Rydberg blockade on a ring of 21, at detuning Δ = 0

21 atoms are numbered around a ring, and atoms up to three places apart are blockaded. No such pair may be doubly excited. In units of half the Rabi frequency, H = −Σ σˣᵢ − Δk on the allowed configurations, where k counts excited atoms and Δ = 0. Bound the lowest energy E₀.

Bounds, including those on Hψ/ψ, ⟨k⟩ and the cliques' levels, are rounded outwards (lower ones down, upper ones up). Widths come from the printed bounds.

Keeping the blockade only inside the cliques {1}, {2,3,4,5}, {6,7,8,9}, {10,11,12,13}, {14,15,16,17}, {18,19,20,21} enlarges the space, which can only lower the energy. Each clique is then a superatom whose drive grows as √size, with lowest level −√4 = −2 and −√1 = −1, so E₀ ≥ −5×2 − 1 = −11.

Off-diagonal elements are ≤ 0, so E₀ ≥ min Hψ/ψ for any ψ > 0 (Barta). The N(k) configurations with k excitations leave at most F(k) atoms free to be excited. Take ψ = 0.49ᵏ. Then Hψ/ψ (last column) is lowest for an excited set that leaves the most free:
k | N | such a set | its free atoms | F | −k/0.49 − 0.49F ≥
0 | 1 | {} | {1…21} | 21 | −10.29
1 | 21 | {1} | {5…18} | 14 | −8.91
2 | 147 | {1,5} | {9…18} | 10 | −8.99
3 | 385 | {1,5,9} | {13…18} | 6 | −9.07
4 | 294 | {1,5,9,13} | {17,18} | 2 | −9.15
5 | 21 | {1,5,9,13,17} | {} | 0 | −10.21
So this ψ gives E₀ ≥ −10.29. From above, ψ = 0.4ᵏ weights the rows by N×0.16ᵏ ≈ 1, 3.36, 3.76, 1.58, 0.193, 0.00220. The unrounded weights give ⟨k⟩ ≥ 1.657, so E₀ ≤ −(2/0.4)⟨k⟩ ≤ −8.28.

Now let ψ be any function of k. Barta gives E₀ ≥ −9.08 if every ratio r(k) = ψ(k+1)/ψ(k) has F(k)r(k) ≤ 9.08 − k/r(k−1). Rounding each down:
  r(0) = 9.08/21 → 0.43238
  r(1) = (9.08 − 1/0.43238)/14 → 0.48337
  r(2) = (9.08 − 2/0.48337)/10 → 0.49423
  r(3) = (9.08 − 3/0.49423)/6 → 0.50165
  r(4) = (9.08 − 4/0.50165)/2 → 0.55315
and finally 9.08 − 5/0.55315 ≈ 0.041 ≥ 0. This is a tridiagonal eigenproblem with squared off-diagonals (k+1)F(k) = 21, 28, 30, 24, 10. Rayleigh's upper bound replaces F(k) by its mean (k+1)N(k+1)/N(k), giving 21, 2²×147/21 ≈ 28.0, 3²×385/147 ≈ 23.6, 4²×294/385 ≈ 12.2, 5²×21/294 ≈ 1.79.

Barta's and Rayleigh's bounds, each optimized separately, with parameters counted after symmetry and widths relative to the 8.3416 that driving provably gains:
  ψ(k), from the two tridiagonal eigenvalues (5 parameters): [−9.0795, −8.3092], 9.2%
  × a factor per free atom (6 parameters): [−8.4904, −8.3396], 1.8%
  × pair factors at distance 2 in the blockade graph (8 parameters): [−8.4001, −8.3404], 0.72%
  eigenvector (all 869 configurations): [−8.3417, −8.3416]

Elsewhere ψ(k) gives [−4.03, −3.97] at Δ = −4, [−14.77, −12.88] at Δ = 2 and [−100.51, −100.09] at Δ = 20. For large Δ the ends approach −5Δ − 10/Δ and −5Δ − 1.79/Δ.